Raising a lower bound with dressed operators: 8 electrons in 7 orbitals of the formamidinium ion with its C–N3 bond stretched to 1.55 Å

The formamidinium ion (CH₅N₂⁺, SMILES NC=[NH2+], with its heavy atoms numbered from the left), with its C–N3 bond stretched from 1.30 to 1.55 Å. Bond lengths in Å: N1–C 1.30; C–H6 1.09. We keep 8 electrons in 7 localized RHF/cc-pVDZ orbitals, and freeze the other 16. Filled in the mean field: 1 = σ(C–H6), 2 = π(N1–C), 3 = σ(C–N3), 4 = p(N3). Empty: 5 = σ*(C–N3), 6 = π*(N1–C), 7 = σ*(C–H6).

Let a_p and b_p remove an up and a down electron from orbital p, and E_pq = a_p†a_q + b_p†b_q. Then H = Σ h_pq E_pq + ½ Σ (pq|rs) (E_pq E_rs − δ_qr E_ps) is defined by these rounded integrals, with h_pq = h_qp and (pq|rs) = (qp|rs) = (rs|pq). Any others are set to zero. That can drop small repulsion integrals. With that and the rounding, this H is only a model of the active space. Energies are in millihartree.
h11 = −3707, h22 = −3047, h33 = −4111, h44 = −3259, h55 = −3354, h66 = −3200, h77 = −2714, h13 = −133, h15 = −65, h17 = −383, h24 = −119, h26 = 299, h35 = −62, h37 = 20, h46 = 55, h57 = −22
(11|11) = 730, (11|22) = 332, (11|33) = 391, (11|44) = 278, (11|55) = 421, (11|66) = 458, (11|77) = 652, (22|22) = 567, (22|33) = 307, (22|44) = 237, (22|55) = 327, (22|66) = 442, (22|77) = 321, (33|33) = 707, (33|44) = 522, (33|55) = 657, (33|66) = 446, (33|77) = 381, (44|44) = 590, (44|55) = 513, (44|66) = 345, (44|77) = 269, (55|55) = 663, (55|66) = 470, (55|77) = 409, (66|66) = 516, (66|77) = 433, (77|77) = 646
(12|12) = 8, (13|13) = 13, (15|15) = 22, (16|16) = 38, (17|17) = 153, (23|23) = 5, (24|24) = 7, (25|25) = 6, (26|26) = 108, (27|27) = 5, (34|34) = 46, (35|35) = 174, (36|36) = 21, (37|37) = 15, (45|45) = 26, (46|46) = 62, (56|56) = 31, (57|57) = 21, (67|67) = 23
(11|15) = −9, (11|17) = 23, (11|24) = 27, (11|26) = −87, (11|35) = 99, (11|37) = 29, (11|46) = −62, (11|57) = 6, (22|15) = −13, (22|17) = 59, (22|24) = −9, (22|26) = 90, (22|35) = 63, (22|37) = −13, (22|46) = −58, (22|57) = −26, (33|13) = 22, (33|15) = 34, (33|17) = 87, (33|24) = 17, (33|26) = −78, (33|35) = −31, (33|37) = −13, (33|46) = 22, (44|13) = 9, (44|15) = 24, (44|17) = 42, (44|26) = −48, (44|35) = −116, (44|37) = −11, (44|46) = 99, (44|57) = 9, (55|13) = 16, (55|15) = 25, (55|17) = 100, (55|24) = 16, (55|26) = −81, (55|35) = −21, (55|37) = −13, (55|46) = 21, (66|13) = 12, (66|15) = 5, (66|17) = 103, (66|24) = 18, (66|26) = −43, (66|35) = 80, (66|46) = −53, (66|57) = −13, (77|15) = −10, (77|17) = −13, (77|24) = 25, (77|26) = −78, (77|35) = 96, (77|37) = 24, (77|46) = −56
(12|14) = 5, (12|16) = −17, (12|27) = 6, (12|34) = 5, (12|36) = −6, (12|56) = −6, (12|67) = −12, (13|15) = 15, (13|17) = 15, (13|26) = −7, (13|35) = 9, (13|37) = 8, (13|57) = 11, (14|16) = −11, (14|36) = −5, (14|56) = −5, (14|67) = −7, (15|17) = 9, (15|26) = −6, (15|37) = 9, (15|57) = 16, (16|23) = −6, (16|25) = −5, (16|27) = −11, (16|34) = −12, (16|36) = 14, (16|47) = −7, (16|56) = 16, (16|67) = 26, (17|24) = 9, (17|26) = −29, (17|35) = 40, (17|37) = −11, (17|46) = −20, (17|57) = −12, (23|25) = 5, (23|34) = 7, (23|36) = −9, (23|56) = −10, (24|26) = −24, (24|35) = 18, (24|46) = −11, (25|34) = 8, (25|36) = −9, (25|56) = −12, (26|35) = −24, (26|46) = 6, (27|67) = −10, (34|36) = −8, (34|45) = −21, (34|56) = −26, (34|67) = −7, (35|37) = 5, (35|46) = −80, (35|57) = −12, (36|45) = −13, (36|56) = 19, (36|67) = 10, (37|57) = 15, (46|57) = 6, (47|67) = −6, (56|67) = 10

E₀ is the lowest energy of this finite-basis H for 8 electrons with total spin 0. ⟨H⟩ is linear in the moments γ_pq = ⟨E_pq⟩ and Γ(pq|rs) = ⟨E_pq E_rs⟩ − δ_qr γ_ps, the spin-free one- and two-electron reduced density matrices (RDMs). As H is real, we can take the state to be real, with γ_pq = γ_qp and Γ(pq|rs) = Γ(rs|pq) = Γ(qp|sr). Minimizing ⟨H⟩ over all values of the moments that meet a chosen set of necessary conditions is a semidefinite program, and gives a lower bound (the variational 2-RDM method, or bootstrap).

Our operators are the excitations E_pq, the triplet excitations M_pq = √6 b_p†a_q, the singlet pairs S_pq = b_q a_p + b_p a_q, the triplet pairs T_pq = √6 a_q a_p, the hole pairs S† and T†, and c_p = √2 a_p and c†. The square roots only clear fractions. Averaging a state over all directions of its spin leaves γ and Γ unchanged, so we always do so, for trial states too. Then γ and Γ determine the averages of our operators' products. Normal ordering gives
⟨E_pq†E_rs⟩ = δ_pr γ_qs + Γ(qp|rs)
⟨M_pq†M_rs⟩ = 3δ_pr γ_qs − Γ(qp|rs) − 2Γ(qs|rp)
⟨S_pq†S_rs⟩ = Γ(pr|qs) + Γ(ps|qr)
⟨T_pq†T_rs⟩ = Γ(pr|qs) − Γ(ps|qr)
⟨c_p†c_q⟩ = γ_pq
For holes, add 2δ_pq w_rs + 2δ_rs w_pq − δ_ps w_rq − δ_rq w_ps to each Γ(pq|rs), where w = δ − γ.

The N-representability conditions that we impose are:
- Sum rules, two for the number of electrons and one for the total spin: Σ γ_pp = 8, Σ_r Γ(pq|rr) = 7γ_pq and Σ_r Γ(pr|rq) = −2γ_pq.
- Box bounds: 0 ≤ γ_pp ≤ 2, 0 ≤ Γ(pp|qq) ≤ 4, and any other γ is within ±1 and Γ within ±2.
- ⟨A†A⟩ ≥ 0 for each single operator A above.
- The square O†O has ⟨O†O⟩ ≥ 0 for every real combination O of the operators in a chosen basis, so that their moment matrix ⟨A†B⟩ is positive semidefinite. It has a block for each type of operator, and the constant 1 counts as type E. Complete blocks give the P (S, T), Q (S†, T†) and G (E, M) conditions.

This H is small enough to diagonalize, so we do that first. To make a trial state, we take the main kets of the exact lowest state, and optimize and round their amplitudes. This trial state, which we don't normalize, gives an upper bound. In its kets, pq creates the singlet pair a_p†b_q† + a_q†b_p†, and pp creates a_p†b_p†.
ψ = 200|11 22 33 44⟩ − 23|11 33 44 66⟩ − 19|11 22 44 55⟩ − 17|22 33 44 77⟩ − 13|11 22 33 66⟩ − 12|11 22 33 46⟩ + 9|11 22 35 46⟩ − 4|11 22 33 55⟩ − 4|11 26 33 44⟩ − 4|22 33 44 66⟩ − 3|11 22 34 56⟩ + 3|11 22 35 66⟩ − 3|12 33 44 67⟩ − 3|17 22 35 44⟩ − 2|11 22 44 66⟩ + 2|11 22 55 66⟩ − 2|11 23 44 56⟩ + 2|11 44 55 66⟩ + 2|13 22 44 66⟩ − 2|13 22 44 77⟩ − 2|14 22 33 67⟩ − 2|22 33 44 55⟩ + 2|22 44 55 77⟩ + 2|33 44 66 77⟩ + |11 24 35 66⟩ − |15 22 37 44⟩ + |17 26 33 44⟩ − |22 33 44 57⟩ + |22 33 46 77⟩ − |22 35 46 77⟩
Its energy is U ≈ −17612.742, and its correlation energy, counted from its first ket, is 69. The orbitals hold 1.98, 1.97, 1.97, 1.97, 0.03, 0.06 and 0.02 electrons. By the gap we mean U minus the lower bound, and by a gain or loss a rise or fall of the lower bound. We also solve with complete blocks beforehand, and use that bound and E₀ to judge our progress and decide when to stop.

We start with the operators that come nearest to annihilating ψ, those whose ⟨A†A⟩ in ψ is under 0.5 times its average over all states with this number and spin:
Block E: all but the constant, E11, E22, E33, E44, E51, E52, E53, E54, E61, E62, E63, E64, E71, E72, E73 and E74
Block M: all but M51, M52, M53, M54, M61, M62, M63, M64, M71, M72, M73 and M74
Block S: all but S11, S12, S13, S14, S22, S23, S24, S33, S34 and S44
Block S†: all but S55†, S56†, S57†, S66†, S67† and S77†
Block T: all but T12, T13, T14, T23, T24 and T34
Block T†: all but T56†, T57† and T67†
Block c: c5, c6, c7
Block c†: c1†, c2†, c3†, c4†
The bound is then −20020.

The solver's cost grows with the size of the moment matrix, so here we add dressed operators: fixed combinations of up to 7 terms, each of which takes only one row. To find candidates, we take the matrix that each block would have if it were complete, as 1 − θ times its value at the minimizer plus θ times its value in ψ. We search it for small submatrices with a negative eigenvalue, and round the lowest eigenvectors of the most promising. There are three ways to use each: imposing only its own square, adding it to the basis as one operator, so that it can mix with the others in its block, and adding each of its terms separately. Each way includes the one before. At each step we try each candidate as one operator, and keep the one that gains most. Afterwards we compare the three ways for the winner and a random sample of the others. Choices are made before rounding, and ties or very near ties are broken arbitrarily. Gains, losses and computed bounds follow from the rounded gaps, so a very small gain or loss shows as zero. Moments, matrix entries, weights and other diagnostics are each rounded from unrounded values, so they can disagree in the last digits, or show as zero when small. Numbers are computed in floating point unless they are called proved. Proved bounds are rounded outwards, and the windows between them come from the printed numbers, as do percentages. By the minimizer we mean the optimal moments, taken near their analytic centre if they aren't unique.

The dual solution is a certificate: it writes ⟨H⟩ as the bound plus nonnegative terms, such as weighted squares. A term's slack is its value in ψ, so the slacks add up to the gap and show where the bound, or ψ, falls short. In a tight certificate, an operator's square can therefore have a large weight only if the operator nearly annihilates ψ. A certificate's split into squares isn't unique, so squares that we quote in different places can come from different splits.

Step 1. The gap is 2407. We try 36 candidates, and show 6.
Slack in each block or other part of the certificate, leaving out any that rounds to zero: box bounds 2344, single operators 9, E 17, M 9, S 4, S† 15, T 3, T† 6.
Terms with most slack, taking at most one from each block: 174(2 + Γ(35|35)) has 316; 160(2 − Γ(35|46)) has 288; 153(2 + Γ(17|17)) has 280.
The off-diagonal moments that lower the minimizer's energy most, relative to ψ, are Γ(17|33) = −2 (0.00 in ψ; coefficient 174 in ⟨H⟩, counting every term with this moment), Γ(35|35) = −2 (−0.18 in ψ; coefficient 174 in ⟨H⟩), Γ(35|46) = 2 (0.20 in ψ; coefficient −160 in ⟨H⟩) and Γ(17|17) = −2 (−0.17 in ψ; coefficient 153 in ⟨H⟩).
The minimizer has γ17 = −1 (0.00 in ψ; coefficient −766 in ⟨H⟩), γ15 = −1 (0.00 in ψ; coefficient −130 in ⟨H⟩), γ37 = −1 (0.00 in ψ; coefficient 40 in ⟨H⟩), γ11 = 2, γ13 = 0, γ33 = 2, γ35 = 0, γ55 = 0, γ57 = 0 and γ77 = 0. For O = c7 + 0.6 c1 + 0.6 c5 + 0.3 c3,
⟨O†O⟩ = γ77 + 0.36γ11 + 0.36γ55 + 0.09γ33 + 1.2γ17 + 1.2γ57 + 0.6γ37 + 0.72γ15 + 0.36γ13 + 0.36γ35 = 0.90 (diagonal) − 2.52 (cross terms) = −1.62, against 0.91 in ψ.
θ | O | ⟨O†O⟩ | in ψ | gain from its square | as one operator | as separate terms
0.7 | E26 − E35 + E46 − 0.9 E17 − 0.8 E53 + 0.7 E62 + 0.7 E64 | −31 | 1.9 | 526 | 892 | 1422
0.7 | E35 − E46 + 0.9 E17 + 0.7 E53 − 0.7 E64 | −14 | 1.1 | 616 | 813 | 1102
0 | S55 + S66 + S77 + 0.8 S11 + 0.8 S22 + 0.8 S33 | −50 | 5.7 | 179 | 305 | 1018
0.7 | S33† + 0.9 S11† + 0.7 S57† + 0.5 S55† | −16 | 1.6 | 76 | 137 | 576
0 | c7 + 0.6 c1 + 0.6 c5 + 0.3 c3 | −1.6 | 0.91 | 4 | 12 | 21
0 | c1† + c3† − 0.7 c7† | −1.8 | 1.0 | 5 | 8 | 8
We keep E26 − E35 + E46 − 0.9 E17 − 0.8 E53 + 0.7 E62 + 0.7 E64. Since E17 takes an electron from the nearly empty σ*(C–H6), it nearly annihilates ψ, and its square averages to only 0.017 there.

Step 2. The gap is 1515. We try 32 candidates, and show 5.
Slack by part: box bounds 1402, E 79, M 12, S 2, S† 13, T 1, T† 6.
Terms with most slack: 153(2 + Γ(17|17)) has 280; 151(2 + Γ(26|26)) has 269; 63(2 + Γ(35|35)) has 114.
The minimizer has Γ(17|17) = −2 (−0.17 in ψ; coefficient 153 in ⟨H⟩), γ11 = 1.95, γ77 = 0.05, Γ(11|11) = 1.91 and Γ(77|77) = 0.01. For O = S11† + 0.6 S77†,
⟨O†O⟩ = [4 − 4γ11 + 2Γ(11|11)] + 0.36[4 − 4γ77 + 2Γ(77|77)] + 2.4Γ(17|17) = 0.02 + 1.38 − 4.80 = −3.40, against 1.1 in ψ.
θ | O | ⟨O†O⟩ | in ψ | gain from its square | as one operator | as separate terms
0 | E17 + 0.8 E71 + 0.7 E15 + 0.7 E46 + 0.6 E51 + 0.6 E64 + 0.5 E33 | −18 | 3.0 | 76 | 130 | 555
0.7 | S55 + S66 + 0.8 S77 + 0.6 S22 + 0.5 S11 + 0.5 S33 + 0.4 S44 | −38 | 2.6 | 227 | 296 | 908
0 | S11† + 0.6 S77† | −3.4 | 1.1 | 217 | 351 | 351
0 | S22† + 0.7 S66† | −4.1 | 1.3 | 215 | 476 | 476
0.7 | T14† − 0.7 T16† − 0.7 T23† + 0.4 T47† − 0.4 T67† + 0.2 T56† | −6.2 | 1.1 | 8 | 63 | 181
We keep S22† + 0.7 S66†. Since S22† puts an electron into the nearly full π(N1–C), it nearly annihilates ψ, and its square averages to only 0.051 there.

Step 3. The gap is 1039. We try 31 candidates, and show 6.
Terms with most slack: 153(2 + Γ(17|17)) has 280; the square of E35 + 0.84 E26 + 0.47 E17 + 0.42 E53 + … with weight 137 has 95.
Off the diagonal, the energy is lowered most by Γ(17|33) = −2 (0.00 in ψ; coefficient 174 in ⟨H⟩), Γ(35|35) = −2 (−0.18 in ψ; coefficient 174 in ⟨H⟩) and Γ(17|17) = −2 (−0.17 in ψ; coefficient 153 in ⟨H⟩).
The minimizer has Γ(17|17) = −2 (−0.17 in ψ; coefficient 153 in ⟨H⟩), γ11 = 1.95, γ77 = 0.05, Γ(11|77) = 0.01 and Γ(17|71) = 0.00. For O = M17 − 0.6 M71,
⟨O†O⟩ = [3γ77 − 2Γ(11|77) − Γ(17|71)] + 0.36[3γ11 − 2Γ(11|77) − Γ(17|71)] + 3.6Γ(17|17) = 0.13 + 2.10 − 7.20 = −4.97, against 1.6 in ψ.
θ | O | ⟨O†O⟩ | in ψ | gain from its square | as one operator | as separate terms
0.7 | E17 + 0.7 E15 + 0.5 E46 + 0.5 E71 + 0.4 E51 + 0.3 E64 + 0.2 E33 | −9.2 | 0.88 | 78 | 135 | 544
0 | M17 − 0.6 M71 | −5.0 | 1.6 | 210 | 434 | 434
0 | S11† + S33† + 0.8 S55† + 0.8 S77† + 0.7 S22† + 0.7 S57† | −40 | 4.9 | 116 | 209 | 678
0 | T14† − 0.6 T67† | −2.9 | 2.1 | 34 | 71 | 71
0 | T14† − 0.8 T67† − 0.7 T16† − 0.7 T23† + 0.5 T34† + 0.5 T56† | −12 | 5.3 | 6 | 58 | 165
0 | c7 + 0.4 c1 | −0.43 | 0.33 | 3 | 3 | 3
We keep M17 − 0.6 M71.

Step 4. The gap is 605. We try 27 candidates, and show 6.
Slack by part: box bounds 411, E 112, M 33, S 3, S† 40, T† 6.
Off the diagonal, the energy is lowered most by Γ(35|35) = −2 (−0.18 in ψ; coefficient 174 in ⟨H⟩), Γ(17|35) = −2 (−0.05 in ψ; coefficient 80 in ⟨H⟩) and Γ(11|35) = −0.62 (−0.03 in ψ; coefficient 198 in ⟨H⟩).
The minimizer has Γ(25|36) = 2 (0.02 in ψ; coefficient −18 in ⟨H⟩), Γ(26|35) = −1.53 (0.02 in ψ; coefficient −48 in ⟨H⟩), Γ(22|33) = 3.40, Γ(23|32) = −1.70, Γ(55|66) = 0.13 and Γ(56|65) = −0.07. For O = T56 − 0.5 T23,
⟨O†O⟩ = [Γ(55|66) − Γ(56|65)] + 0.25[Γ(22|33) − Γ(23|32)] − [Γ(25|36) − Γ(26|35)] = 0.20 + 1.28 − 3.53 = −2.05, against 1.5 in ψ.
θ | O | ⟨O†O⟩ | in ψ | gain from its square | as one operator | as separate terms
0 | E35 + E37 + 0.8 E53 + 0.8 E73 | −10 | 2.3 | 32 | 70 | 211
0 | M35 + M37 − 0.8 M53 − 0.8 M73 | −31 | 6.7 | 32 | 43 | 266
0 | S55 + 0.7 S77 + 0.6 S22 + 0.6 S33 + 0.4 S11 + 0.4 S44 | −19 | 3.4 | 51 | 111 | 262
0 | S55 + 0.7 S33 | −3.8 | 1.4 | 63 | 136 | 136
0 | S33† + 0.7 S55† | −3.9 | 1.4 | 65 | 210 | 210
0 | T56 − 0.5 T23 | −2.1 | 1.5 | 35 | 45 | 45
We keep S33† + 0.7 S55†.

Step 5. The gap is 395. We try 26 candidates, and show 6.
Slack by part: box bounds 255, E 77, M 29, S 3, S† 26, T 1, T† 4.
Off the diagonal, the energy is lowered most by Γ(35|46) = 1.21 (0.20 in ψ; coefficient −160 in ⟨H⟩), Γ(17|35) = −2 (−0.05 in ψ; coefficient 80 in ⟨H⟩) and Γ(36|45) = 2 (−0.06 in ψ; coefficient −26 in ⟨H⟩).
The minimizer has Γ(37|37) = −2 (0.00 in ψ; coefficient 15 in ⟨H⟩) and Γ(27|27) = −2 (0.00 in ψ; coefficient 5 in ⟨H⟩). For A = S77, B = S33, C = S57 and D = S22,
⟨A†A⟩ = 2Γ(77|77) = 0.03
⟨A†B⟩ = 2Γ(37|37) = −4, ⟨B†B⟩ = 2Γ(33|33) = 3.75
⟨A†C⟩ = 2Γ(57|77) = −0.01, ⟨B†C⟩ = 2Γ(35|37) = −4, ⟨C†C⟩ = Γ(55|77) + Γ(57|75) = 0.17
⟨A†D⟩ = 2Γ(27|27) = −4, ⟨B†D⟩ = 2Γ(23|23) = 0.02, ⟨C†D⟩ = 2Γ(25|27) = 0, ⟨D†D⟩ = 2Γ(22|22) = 3.66
So O = A + 0.7B + 0.6C + 0.5D has ⟨O†O⟩ = −10, against 2.9 in ψ.
θ | O | ⟨O†O⟩ | in ψ | gain from its square | as one operator | as separate terms
0 | M37 − 0.5 M53 − 0.5 M73 | −9.2 | 2.9 | 31 | 74 | 176
0 | S56 − 0.8 S34 | −4.0 | 1.0 | 62 | 72 | 72
0 | S77 + 0.7 S33 + 0.6 S57 + 0.5 S22 | −10 | 2.9 | 20 | 34 | 59
0 | S34† − 0.8 S56† | −4.0 | 1.0 | 63 | 137 | 137
0.7 | S12† + 0.9 S34† − 0.8 S56† − 0.4 S14† | −11 | 1.0 | 53 | 137 | 137
0.7 | T14† − 0.9 T23† + 0.2 T56† − 0.2 T67† | −2.9 | 0.46 | 17 | 31 | 87
We keep S34† − 0.8 S56†.

Step 6. The gap is 257.8. We try 27 candidates, and show 6.
Slack by part: box bounds 126, E 69, M 27, S 2, S† 29, T 1, T† 4.
Off the diagonal, the energy is lowered most by Γ(17|35) = −2 (−0.05 in ψ; coefficient 80 in ⟨H⟩), Γ(35|46) = 1.11 (0.20 in ψ; coefficient −160 in ⟨H⟩) and Γ(17|17) = −0.42 (−0.17 in ψ; coefficient 153 in ⟨H⟩).
The minimizer has Γ(15|26) = 2 (0.00 in ψ; coefficient −12 in ⟨H⟩) and Γ(16|25) = −1.85 (0.00 in ψ; coefficient −10 in ⟨H⟩). For A = T12†, B = T14† and C = T56†,
⟨A†A⟩ = 6 − 3γ11 − 3γ22 + Γ(11|22) − Γ(12|21) = 0.04
⟨A†B⟩ = −3γ24 + Γ(11|24) − Γ(12|41) = −0.02, ⟨B†B⟩ = 6 − 3γ11 − 3γ44 + Γ(11|44) − Γ(14|41) = 0.11
⟨A†C⟩ = Γ(15|26) − Γ(16|25) = 3.85, ⟨B†C⟩ = Γ(15|46) − Γ(16|45) = −3.61, ⟨C†C⟩ = 6 − 3γ55 − 3γ66 + Γ(55|66) − Γ(56|65) = 4.97
So O = A − 0.9B − 0.9C has ⟨O†O⟩ = −8.6, against 4.7 in ψ.
θ | O | ⟨O†O⟩ | in ψ | gain from its square | as one operator | as separate terms
0 | E17 + 0.6 E53 | −1.6 | 0.67 | 23.3 | 86.0 | 86.0
0 | M37 − 0.5 M53 − 0.5 M73 | −9.2 | 2.9 | 30.5 | 72.6 | 92.0
0 | S33† + 0.7 S77† + 0.6 S57† + 0.5 S22† | −11 | 2.7 | 30.5 | 69.7 | 107.1
0.7 | S33† + 0.5 S57† | −3.4 | 0.52 | 17.0 | 51.2 | 51.2
0 | T12† − 0.9 T14† − 0.9 T56† | −8.6 | 4.7 | 2.5 | 34.1 | 34.1
0.7 | T12† − 0.9 T14† − 0.4 T56† | −4.7 | 0.92 | 3.1 | 34.1 | 34.1
We keep E17 + 0.6 E53.

Step 7. The gap is 171.8. We try 26 candidates, and show 5.
Slack by part: box bounds 71, E 44, M 28, S 3, S† 21, T 1, T† 4.
Off the diagonal, the energy is lowered most by Γ(17|26) = 2 (0.05 in ψ; coefficient −58 in ⟨H⟩), Γ(35|46) = 0.68 (0.20 in ψ; coefficient −160 in ⟨H⟩) and Γ(17|17) = −0.43 (−0.17 in ψ; coefficient 153 in ⟨H⟩).
The minimizer has Γ(37|37) = −2 (0.00 in ψ; coefficient 15 in ⟨H⟩), Γ(27|27) = −2 (0.00 in ψ; coefficient 5 in ⟨H⟩), γ22 = 1.92, γ33 = 1.92, γ77 = 0.10, Γ(22|22) = 1.90, Γ(23|23) = 0.00, Γ(33|33) = 1.86 and Γ(77|77) = 0.01. For O = S22† + S33† + S77†,
⟨O†O⟩ = [4 − 4γ22 + 2Γ(22|22)] + [4 − 4γ33 + 2Γ(33|33)] + [4 − 4γ77 + 2Γ(77|77)] + 4Γ(23|23) + 4Γ(27|27) + 4Γ(37|37) = 0.12 + 0.04 + 3.62 + 0.00 − 8.00 − 8.00 = −12.22, against 4.1 in ψ.
θ | O | ⟨O†O⟩ | in ψ | gain from its square | as one operator | as separate terms
0.7 | E15 + 0.9 E17 − 0.5 E62 + 0.5 E64 − 0.3 E35 | −6.6 | 0.91 | 6.6 | 49.7 | 49.7
0.7 | M27 − 0.3 M72 | −3.0 | 0.53 | 8.3 | 31.7 | 31.7
0.7 | S77 + 0.3 S22 + 0.3 S33 | −4.1 | 0.74 | 17.1 | 20.6 | 40.4
0 | S22† + S33† + S77† | −12 | 4.1 | 15.3 | 54.7 | 54.7
0.7 | T12† − T14† − 0.4 T56† | −5.2 | 0.92 | 3.3 | 11.7 | 11.7
We keep S22† + S33† + S77†.

Step 8. The gap is 117.1. We try 27 candidates, and show 6.
Slack by part: box bounds 31, E 39, M 16, S 2, S† 22, T 2, T† 5.
Off the diagonal, the energy is lowered most by Γ(17|26) = 2 (0.05 in ψ; coefficient −58 in ⟨H⟩), Γ(35|46) = 0.64 (0.20 in ψ; coefficient −160 in ⟨H⟩) and Γ(44|46) = −0.29 (−0.11 in ψ; coefficient 198 in ⟨H⟩).
The minimizer has Γ(15|26) = 2 (0.00 in ψ; coefficient −12 in ⟨H⟩) and Γ(17|26) = 2 (0.05 in ψ; coefficient −58 in ⟨H⟩). For A = E15, B = E17, C = E62 and D = E64,
⟨A†A⟩ = γ55 + Γ(15|51) = 0.01
⟨A†B⟩ = γ57 + Γ(15|71) = 0.00, ⟨B†B⟩ = γ77 + Γ(17|71) = 0.08
⟨A†C⟩ = Γ(15|26) = 2, ⟨B†C⟩ = Γ(17|26) = 2, ⟨C†C⟩ = γ22 + Γ(26|62) = 1.76
⟨A†D⟩ = Γ(15|46) = −2, ⟨B†D⟩ = Γ(17|46) = −1.71, ⟨C†D⟩ = γ24 + Γ(26|64) = −0.03, ⟨D†D⟩ = γ44 + Γ(46|64) = 1.86
So O = A + 0.9B − 0.8C + 0.7D has ⟨O†O⟩ = −8.9, against 2.2 in ψ.
θ | O | ⟨O†O⟩ | in ψ | gain from its square | as one operator | as separate terms
0 | E15 + 0.9 E17 − 0.8 E62 + 0.7 E64 | −8.9 | 2.2 | 5.9 | 50.3 | 50.3
0 | E26 − 0.6 E71 | −1.6 | 0.68 | 18.9 | 37.8 | 37.8
0 | M27 + 0.9 M61 − 0.8 M47 + 0.7 M25 − 0.6 M45 | −10 | 4.6 | 8.5 | 28.7 | 28.7
0.7 | S67 − 0.2 S12 | −0.34 | 0.055 | 15.1 | 17.4 | 17.4
0 | T12† − T14† − 0.8 T56† + 0.6 T67† | −14 | 5.7 | 4.3 | 6.5 | 35.1
0.7 | T12† − T14† − 0.4 T56† | −5.3 | 0.92 | 3.3 | 11.9 | 11.9
We keep E15 + 0.9 E17 − 0.8 E62 + 0.7 E64.

If a square averages to −v at the minimizer, forcing it up to zero should raise the bound by about kv²/2, where k is its stiffness. A new operator often gains more than that, since it allows other squares too. One extra solve gives the stiffness of every square: 1/k = gᵀ(∇²Φ)⁻¹g, where g is the gradient of that average with respect to the independent moments, and Φ = −μ Σ log det is the interior-point solver's barrier, summed over the blocks and scalar inequalities, at the central path's point with μ = gap/200. These estimates can be a poor guide, so we leave them out at steps where box bounds account for much of the gap.

Step 9. The gap is 66.8. We try 23 candidates, and show 6.
Slack by part: E 26, M 15, S 2, S† 18, T 1, T† 5.
Terms with most slack: the square of E35 + 0.89 E17 + 0.31 E53 − 0.29 E46 + … with weight 145 has 17; the square of M17 − 0.66 M26 − 0.6 M11 + 0.55 M35 + … with weight 24 has 11.
Off the diagonal, the energy is lowered most by γ17 = 0.05 (0.00 in ψ; coefficient −766 in ⟨H⟩), Γ(44|46) = −0.31 (−0.11 in ψ; coefficient 198 in ⟨H⟩), Γ(17|17) = −0.34 (−0.17 in ψ; coefficient 153 in ⟨H⟩) and γ26 = −0.068 (−0.034 in ψ; coefficient 598 in ⟨H⟩).
The minimizer has Γ(34|65) = 0.053 (0.023 in ψ; coefficient −52 in ⟨H⟩) and Γ(35|64) = −0.061 (−0.032 in ψ; coefficient −160 in ⟨H⟩). For A = T45, B = T36, C = T67 and D = T34,
⟨A†A⟩ = Γ(44|55) − Γ(45|54) = 0.0440
⟨A†B⟩ = Γ(34|65) − Γ(35|64) = 0.1140, ⟨B†B⟩ = Γ(33|66) − Γ(36|63) = 0.367
⟨A†C⟩ = Γ(46|57) − Γ(47|56) = −0.013, ⟨B†C⟩ = Γ(36|67) − Γ(37|66) = 0.002, ⟨C†C⟩ = Γ(66|77) − Γ(67|76) = 0.06
⟨A†D⟩ = Γ(34|45) − Γ(35|44) = −0.024, ⟨B†D⟩ = Γ(33|46) − Γ(34|63) = −0.85, ⟨C†D⟩ = Γ(36|47) − Γ(37|46) = 0.05, ⟨D†D⟩ = Γ(33|44) − Γ(34|43) = 5.47
So O = A − 0.5B + 0.2C − 0.07D has ⟨O†O⟩ = −0.012, against 0.063 in ψ.
θ | O | ⟨O†O⟩ | in ψ | k | kv²/2 | gain from its square | as one operator | as separate terms
0 | E35 + 0.9 E17 − 0.8 E44 + 0.7 E11 − 0.6 E46 + 0.4 E53 + 0.3 E71 | −0.43 | 0.25 | 40 | 3.7 | 6.8 | 26.0 | 31.3
0.7 | E77 − 0.9 E55 + 0.7 E11 − 0.7 E33 | −0.23 | 0.009 | 140 | 3.7 | 6.4 | 15.7 | 17.4
0 | M17 + 0.8 M35 − 0.3 M71 − 0.2 M53 + 0.1 M62 | −0.30 | 0.39 | 39 | 1.8 | 1.6 | 6.1 | 7.3
0 | S77 + 0.5 S55 + 0.4 S66 + 0.2 S11 + 0.1 S33 + 0.1 S44 | −0.19 | 0.077 | 200 | 3.6 | 3.5 | 6.7 | 8.1
0 | T45 − 0.4 T36 + 0.3 T67 − 0.1 T16 + 0.1 T47 − 0.07 T34 − 0.03 T14 | −0.020 | 0.070 | 76 | <0.1 | 0.0 | 0.1 | 0.1
0 | T45 − 0.5 T36 + 0.2 T67 − 0.07 T34 | −0.012 | 0.063 | 120 | <0.1 | 0.0 | 0.1 | 0.1
We keep E35 + 0.9 E17 − 0.8 E44 + 0.7 E11 − 0.6 E46 + 0.4 E53 + 0.3 E71. To see why E44 and E11 go together, note that E44|11 22 33 44⟩ = E11|11 22 33 44⟩. So this ket of ψ is annihilated by E44 − E11. Its square averages to 0.070 in ψ, against 3.9 for E44 alone.

Step 10. The gap is 40.8. We try 23 candidates, and show 6.
Slack by part: E 12.3, M 10.6, S 2.7, S† 11.8, T 0.3, T† 3.1.
Off the diagonal, the energy is lowered most by Γ(11|35) = −0.20 (−0.03 in ψ; coefficient 198 in ⟨H⟩), Γ(22|35) = −0.23 (−0.03 in ψ; coefficient 126 in ⟨H⟩) and Γ(35|46) = 0.28 (0.20 in ψ; coefficient −160 in ⟨H⟩).
The minimizer has Γ(16|27) = 0.21 (0.02 in ψ; coefficient −22 in ⟨H⟩), Γ(16|47) = 0.17 (0.02 in ψ; coefficient −14 in ⟨H⟩), γ11 = 1.96, γ77 = 0.038, Γ(16|61) = −0.09, Γ(27|72) = −0.027, Γ(27|74) = −0.005 and Γ(47|74) = −0.034. For O = E27 + E47 − 0.2 E61,
⟨O†O⟩ = [γ77 + Γ(27|72)] + [γ77 + Γ(47|74)] + 0.04[γ11 + Γ(16|61)] + 2Γ(27|74) − 0.4Γ(16|27) − 0.4Γ(16|47) = 0.011 + 0.004 + 0.075 − 0.010 − 0.084 − 0.068 = −0.072, against 0.063 in ψ.
θ | O | ⟨O†O⟩ | in ψ | k | kv²/2 | gain from its square | as one operator | as separate terms
0 | E27 + E47 − 0.2 E61 | −0.072 | 0.063 | 190 | 0.5 | 0.8 | 3.2 | 3.2
0.7 | E55 + 0.9 E33 − 0.7 E77 − 0.5 E11 − 0.4 E22 − 0.3 E66 | −0.15 | 0.009 | 220 | 2.5 | 5.3 | 9.6 | 12.6
0.7 | M17 − 0.9 M26 + 0.7 M35 + 0.2 M62 − 0.2 M71 − 0.14 M53 | −0.63 | 0.12 | 40 | 7.9 | 6.3 | 7.9 | 8.6
0.7 | M17 − 0.9 M26 + 0.15 M62 − 0.1 M71 − 0.06 M53 | −0.25 | 0.022 | 140 | 4.4 | 4.7 | 7.2 | 8.6
0 | T45† − 0.8 T36† + 0.1 T56† | −0.074 | 0.018 | 270 | 0.7 | 1.2 | 3.1 | 3.1
0.7 | T45† − 0.8 T36† + 0.08 T56† | −0.067 | 0.010 | 330 | 0.7 | 1.3 | 3.1 | 3.1
We keep E55 + 0.9 E33 − 0.7 E77 − 0.5 E11 − 0.4 E22 − 0.3 E66. The sum E11 + E77 counts the electrons in σ(C–H6) and σ*(C–H6) together, and that number fluctuates much less than its parts: its variance is 0.0023 in ψ, against 0.033 for E11 alone.

Step 11. The gap is 31.2. We try 24 candidates, and show 6.
Terms with most slack: the square of M17 − 0.79 M33 − 0.57 M26 + 0.51 M35 + … with weight 38 has 7; the square of S11† + 0.72 S33† + 0.69 S22† + 0.57 S44† + … with weight 57 has 3.0; the square of E35 + 0.52 E17 − 0.43 E46 + 0.37 E11 + … with weight 199 has 2.5.
The minimizer has Γ(16|27) = 0.25 (0.02 in ψ; coefficient −22 in ⟨H⟩) and Γ(11|22) = 3.85 (3.91 in ψ). For A = S12†, B = S14†, C = S47† and D = S67†,
⟨A†A⟩ = 2 − γ11 − γ22 + Γ(11|22) + Γ(12|21) = 0.008
⟨A†B⟩ = −γ24 + Γ(11|24) + Γ(12|41) = 0.000, ⟨B†B⟩ = 2 − γ11 − γ44 + Γ(11|44) + Γ(14|41) = 0.01
⟨A†C⟩ = Γ(14|27) + Γ(17|24) = 0.00, ⟨B†C⟩ = −γ17 + Γ(14|47) + Γ(17|44) = 0.01, ⟨C†C⟩ = 2 − γ44 − γ77 + Γ(44|77) + Γ(47|74) = 0.05
⟨A†D⟩ = Γ(16|27) + Γ(17|26) = 0.34, ⟨B†D⟩ = Γ(16|47) + Γ(17|46) = 0.19, ⟨C†D⟩ = −γ46 + Γ(46|77) + Γ(47|76) = 0.15, ⟨D†D⟩ = 2 − γ66 − γ77 + Γ(66|77) + Γ(67|76) = 1.92
So O = A + 0.6B + 0.3C − 0.2D has ⟨O†O⟩ = −0.10, against 0.039 in ψ.
θ | O | ⟨O†O⟩ | in ψ | k | kv²/2 | gain from its square | as one operator | as separate terms
0 | E27 − 0.1 E61 | −0.029 | 0.016 | 1300 | 0.5 | 0.8 | 4.5 | 4.5
0.7 | E27 − 0.6 E16 + 0.6 E47 + 0.2 E41 − 0.1 E61 | −0.060 | 0.0091 | 740 | 1.3 | 2.1 | 4.5 | 4.5
0 | M17 − 0.9 M26 + 0.7 M35 + 0.3 M62 − 0.2 M53 − 0.2 M71 | −0.50 | 0.33 | 20 | 2.5 | 2.3 | 5.8 | 6.5
0 | S12† − 0.2 S67† | −0.051 | 0.053 | 540 | 0.7 | 0.9 | 4.6 | 4.6
0 | S12† + 0.6 S14† + 0.3 S47† − 0.2 S67† | −0.10 | 0.039 | 400 | 2.0 | 3.1 | 4.6 | 4.6
0.7 | T45† − 0.9 T36† + 0.08 T56† | −0.052 | 0.012 | 280 | 0.4 | 0.7 | 0.9 | 0.9
We keep M17 − 0.9 M26 + 0.7 M35 + 0.3 M62 − 0.2 M53 − 0.2 M71. Note that M17|22 33 44 77⟩ = −M71|11 22 33 44⟩. These kets have amplitudes −17 and 200 in ψ, so they cancel in M17 − 0.085 M71. Its square averages to 0.0030 in ψ, against 0.046 for M17 alone.

Step 12. The gap is 25.43. We try 25 candidates, and show 4.
θ | O | ⟨O†O⟩ | in ψ | k | kv²/2 | gain from its square | as one operator | as separate terms
0 | E47 + 0.5 E41 − 0.4 E36 − 0.3 E67 − 0.2 E61 | −0.057 | 0.054 | 330 | 0.54 | 0.68 | 2.17 | 2.17
0 | S66 + 0.9 S55 + 0.9 S77 + 0.2 S11 + 0.1 S22 + 0.1 S33 + 0.1 S44 | −0.25 | 0.045 | 53 | 1.7 | 1.84 | 2.92 | 5.11
0.7 | S77 + 0.6 S55 + 0.2 S66 + 0.1 S11 + 0.07 S33 | −0.083 | 0.0060 | 450 | 1.6 | 1.97 | 3.48 | 4.12
0 | T45 − 0.6 T36 + 0.4 T56 + 0.3 T67 − 0.1 T34 − 0.04 T14 | −0.028 | 0.078 | 16 | 0.01 | 0.00 | 0.13 | 0.14
We keep S77 + 0.6 S55 + 0.2 S66 + 0.1 S11 + 0.07 S33. Note that S55|11 22 44 55⟩ = S33|11 22 33 44⟩. These kets have amplitudes −19 and 200 in ψ, so they cancel in S55 + 0.095 S33. Its square averages to 0.0023 in ψ, against 0.037 for S55 alone.

Step 13. The gap is 21.95. We try 24 candidates, and show 6.
Terms with most slack: the square of E35 + 0.44 E17 − 0.4 E46 + 0.37 E11 + … with weight 220 has 2.2; the square of M17 − 0.7 M46 + 0.56 M44 − 0.49 M26 + … with weight 31 has 2.1; the square of S13† + 0.93 S17† + 0.48 S11† + 0.42 S22† + … with weight 43 has 1.7.
θ | O | ⟨O†O⟩ | in ψ | k | kv²/2 | gain from its square | as one operator | as separate terms
0 | E47 + 0.5 E41 − 0.4 E36 − 0.3 E67 − 0.2 E61 | −0.059 | 0.054 | 320 | 0.56 | 0.65 | 2.02 | 2.02
0 | E47 − 0.1 E61 | −0.021 | 0.016 | 1200 | 0.26 | 0.34 | 2.02 | 2.02
0.7 | E47 + 0.2 E41 − 0.05 E61 | −0.017 | 0.0029 | 2000 | 0.29 | 0.50 | 2.02 | 2.02
0 | E65 − 0.9 E43 − 0.4 E23 + 0.2 E63 | −0.038 | 0.042 | 610 | 0.44 | 0.46 | 1.48 | 1.48
0 | S55 + 0.6 S66 + 0.4 S46 − 0.3 S77 + 0.1 S22 + 0.1 S33 + 0.1 S44 | −0.059 | 0.018 | 92 | 0.16 | 0.27 | 0.98 | 1.63
0.7 | S14† + 0.5 S12† − 0.2 S16† + 0.2 S47† − 0.1 S67† | −0.031 | 0.0068 | 830 | 0.40 | 0.63 | 0.97 | 0.97
We keep E47 + 0.5 E41 − 0.4 E36 − 0.3 E67 − 0.2 E61.

With 13 dressed operators, the bound is −17632.67 and the gap is 19.93. We stop here to keep the program small. The operators' squares alone would leave a gap of 1034, and their separate terms (18 new operators) would leave 14.55.
For comparison, a greedy search with up to 13 plain operators picks these, with the gap after each: E53 → 1564; E71 → 1044; S66† → 539; S56† → 394; S55† → 275.3; M71 → 169.1; E64 → 114.4; S77† → 65.4; E62 → 51.9; E11 and E44 → 35.5; E33 → 29.91; S67† → 24.85.

Completing every block, which gives all of P, Q and G, would leave a gap of 8.97. Adding the T1 and T2 conditions as well, ⟨O†O + OO†⟩ ≥ 0 for every cubic O, would leave 2.206.

The sum-of-squares certificate for the conditions that we chose, rounded to rational numbers and verified in exact arithmetic, proves E₀ ≥ −17632.68. These are some of its main squares:
weight | operator | slack
312 | E35 − 0.32 E46 − 0.26 E33 − 0.22 E55 + … | 1.3
122 | S11† − 0.28 S17† − 0.15 S13† + 0.11 S77† + … | 0.6
112 | E26 − 0.44 E35 − 0.36 E17 + 0.23 E44 + … | 0.8
101 | S33† + 0.13 S24† + 0.11 S55† − 0.08 S46† + … | 0.3
100 | S22† + 0.69 S26† − 0.2 S24† + 0.12 S66† + … | 0.2
90 | E17 + 0.46 E35 − 0.36 E13 − 0.34 E46 + … | 1.1
The sum E33 + E55 counts the electrons in σ(C–N3) and σ*(C–N3) together, and that number fluctuates much less than its parts: its variance is 0.0027 in ψ, against 0.048 for E33 alone.

With the trial state, we have proved −17632.68 ≤ E₀ ≤ −17612.74, a window of 19.94, or 29% of ψ's correlation energy. Our earlier diagonalization gave E₀ ≈ −17614.67, so the lower bound is off by 18.01 and the upper by 1.93.